Ground-state conditions on ⟨Z⟩ for the spin-1/2 XYZ model in a field on the doubly decorated triangular lattice, J = (1, 1), η = 0.5, Δ = 0.2, h = 1.2

Spins 1/2 with Pauli matrices X, Y, Z sit on the infinite triangular lattice with two extra sites in a row on every bond. Its 2D cell has seven sites (A, B1 to B6), and B2(−1,0) is B2 shifted by (−1,0) cells. Each cell's nine bonds form two symmetry classes:
class 1, J₁ = 1: A–B1, A–B2, A–B3, A–B4, A–B5, A–B6 (making six-arm stars)
class 2, J₂ = 1: B1–B2(−1,0), B3–B5(0,1), B4–B6(−1,1) (making dimers)
H = Σ J (XᵢXⱼ + η YᵢYⱼ + Δ ZᵢZⱼ) − h Σ Zᵢ counts each bond once, with η = 0.5, Δ = 0.2 and h = 1.2. Bound m(B), the mean of ⟨Z⟩ over the B sites, from both sides, for every periodic state that has the least energy per site, e.

Bounds and ranges are rounded outwards (lower ends down, upper ends up). Widths and percentages come from the printed numbers.

Let x₁, x₂ be the means of ⟨XX⟩ over each class, y₁, y₂ those of ⟨YY⟩ over each class, z₁, z₂ those of ⟨ZZ⟩ over each class and m(A), m(B) those of ⟨Z⟩ over each letter's sites. Then e = (6/7)x₁ + (3/7)x₂ + (3/7)y₁ + (3/14)y₂ + (6/35)z₁ + (3/35)z₂ − (6/35)m(A) − (36/35)m(B). A ground state is stationary, ⟨[H, O]⟩ = 0 for any local O. It is also stable, ⟨P†[H, P]⟩ ≥ 0, as no local operator P can lower its energy (Bratteli–Kishimoto–Robinson). Both conditions are linear in the state, so they survive averaging over symmetries.

Call B1 site 0 and its neighbours A, B2(−1,0) sites 1 to 2. Then
  [H, X₀]/2i = −1.2 Y₀ + 0.2 Y₀Z₁ + 0.2 Y₀Z₂ − 0.5 Z₀Y₁ − 0.5 Z₀Y₂
  [H, Y₀]/2i = 1.2 X₀ − 0.2 X₀Z₁ − 0.2 X₀Z₂ + Z₀X₁ + Z₀X₂
For P = aX₀ + ibY₀, stability reads a²(1.2 m(B) − 0.2 z₁ − 0.2 z₂ − 0.5 y₁ − 0.5 y₂) + 2ab(−1.2 + 0.2 m(A) + 0.2 m(B)) + b²(1.2 m(B) − 0.2 z₁ − 0.2 z₂ − x₁ − x₂) ≥ 0 for all real a and b. In particular a = ±b gives 2.8 m(B) − 0.4 z₁ − 0.4 z₂ − 0.5 y₁ − 0.5 y₂ − x₁ − x₂ − 2.4 + 0.4 m(A) ≥ 0 and 2m(B) − 0.4 z₁ − 0.4 z₂ − 0.5 y₁ − 0.5 y₂ − x₁ − x₂ + 2.4 − 0.4 m(A) ≥ 0.
Stationarity of Y₀X₁, with equivalent strings merged and B2 as site 3, B3 as site 4 and B4 as site 5, is
  m(B) − 0.5 m(A) + 1.2 x₁ − 1.2 y₁ − 0.2 ⟨X₀X₁Z₂⟩ + 0.2 ⟨Y₀Y₁Z₃⟩ + 0.4 ⟨Y₀Y₁Z₄⟩ + 0.4 ⟨Y₀Y₁Z₅⟩ − 0.5 ⟨Y₀Z₁Y₃⟩ − ⟨Y₀Z₁Y₄⟩ − ⟨Y₀Z₁Y₅⟩ + ⟨Z₀X₁X₂⟩ = 0.

Any state bounds e from above. These repeat a unit along the given cell vectors, perhaps with commuting or disjoint gates on top, so that interval arithmetic can evaluate them on the infinite lattice.
optimized unit | repeated by | e ≤
14 unentangled spins | (1,0) (1,−2) | −1.4240
14 spins with 18 commuting gates exp(−iθSᶻSᶻ), one a bond, in local axes | (1,0) (1,−2) | −1.4678
one 15-site and one 13-site cluster | (2,−2) (1,1) | −1.4588
one 15-site and one 13-site cluster joined by four 4-site and two 2-site gates | (2,0) (0,2) | −1.4793

The matrix ⟨P†Q⟩ over any list of operators is positive semidefinite in every state. A ground state averaged over symmetries keeps its energy, so entries can be equated under translations and 12 point operations, and many vanish or coincide by spin symmetries and time reversal. Optimizing over the remaining entries, or moments, is a semidefinite program, whose dual certificate is verified in interval arithmetic. Lists are centred on A and B1, with 1 included, and reach is the sum of an operator's sites' distances from the centre, in bonds. This positivity uses X, Y, Z to reach 3 (57+57); H's own bond strings to reach 3 (36+24); other Pauli strings on bonds to reach 3 (72+48); products of spins two steps apart to reach 2 (189+63). Stability uses X, Y, Z to reach 2 (39+27); bond strings to reach 1 (54+18). The equations come from those short products O of two listed operators whose commutator needs no new moment. Each row minimizes and maximizes m(B), and also e where no trial energy is assumed.
row | constraints | moments | equations | m(B) | width, of the possible 2 | e | seconds for m(B)
1 | positivity, and e at most the unentangled state's | 1318 | 0 | 0.151 to 0.876 | 36% | ≥ −1.5360 | 4
2 | positivity, and e at most the best trial state's | 1318 | 0 | 0.259 to 0.802 | 27% | ≥ −1.5360 | 5
3 | positivity and stationarity, with no trial state | 1318 | 91 | −0.933 to 0.933 | 93% | −1.5325 to 1.6655 | 4
4 | row 3, and stability for P on one site | 1318 | 91 | 0.058 to 0.932 | 44% | −1.5325 to −0.9531 | 5
5 | row 3, and stability for sums of one-site operators | 1318 | 91 | 0.083 to 0.903 | 41% | −1.5325 to −1.0397 | 6
6 | row 5, with bond strings in those sums | 1318 | 91 | 0.262 to 0.838 | 29% | −1.5325 to −1.1895 | 5
7 | row 6 without stationarity | 1318 | 0 | 0.193 to 0.855 | 33% | −1.5358 to −1.1543 | 5
8 | row 6, and e at most the best trial state's | 1318 | 91 | 0.360 to 0.741 | 19% | ≥ −1.5325 | 6
9 | row 8 with longer lists | 3112 | 218 | 0.397 to 0.730 | 17% | ≥ −1.5258 | 56

Row 9 takes H's own bond strings to reach 5 (54+54); three-spin products to reach 2 (405+27) for positivity and X, Y, Z to reach 3 (57+57) for stability. The trial energy alone (row 2) leaves a window of 0.543, stability and stationarity alone (row 6) leave 0.576, and together (row 8) they leave 0.381. With no wavefunction at all, the conditions prove e ≤ −1.1895, which is weaker than even the unentangled state.

The rows' certificates aren't printed. Row 9 gives the best lower bound on e, and a trial state the best upper one. So −1.5258 ≤ e ≤ −1.4793, which is 0.0553 to 0.1018 below the unentangled state's −1.4240. Diagonalizing 14 sites with periods (1,0) (1,−2) gives an uncertified −1.4758, which the upper bound rules out for the infinite lattice.
The result is 0.397 ≤ m(B) ≤ 0.730, from row 9. The unentangled state has 0.630, and the best trial state has 0.626. Row 8 also bounds other symmetry-averaged means:
mean | proved range
x₁ | −0.753 to −0.556
x₂ | −0.750 to −0.319
y₁ | −0.355 to −0.074
XX on A–B1(1,0) (2 steps apart) | 0.258 to 0.629
XX on A–A(1,0) (3 steps apart) | −0.485 to −0.023
XX on A–B1(0,1) (4 steps apart) | −0.083 to 0.262

At other fields, row 6 needs no trial state to give:
h | m(B) | e | width of e's range, relative to its lower end
0.45 | −0.098 to 0.641 | −1.3125 to −0.7281 | 45%
0.7 | −0.038 to 0.781 | −1.3578 to −0.7861 | 42%
0.95 | 0.024 to 0.818 | −1.4306 to −0.9360 | 35%
1.45 | 0.570 to 0.859 | −1.6640 to −1.4565 | 12%
1.7 | 0.694 to 0.885 | −1.8177 to −1.6438 | 9.6%
2.2 | 0.801 to 0.942 | −2.1540 to −2.0038 | 7.0%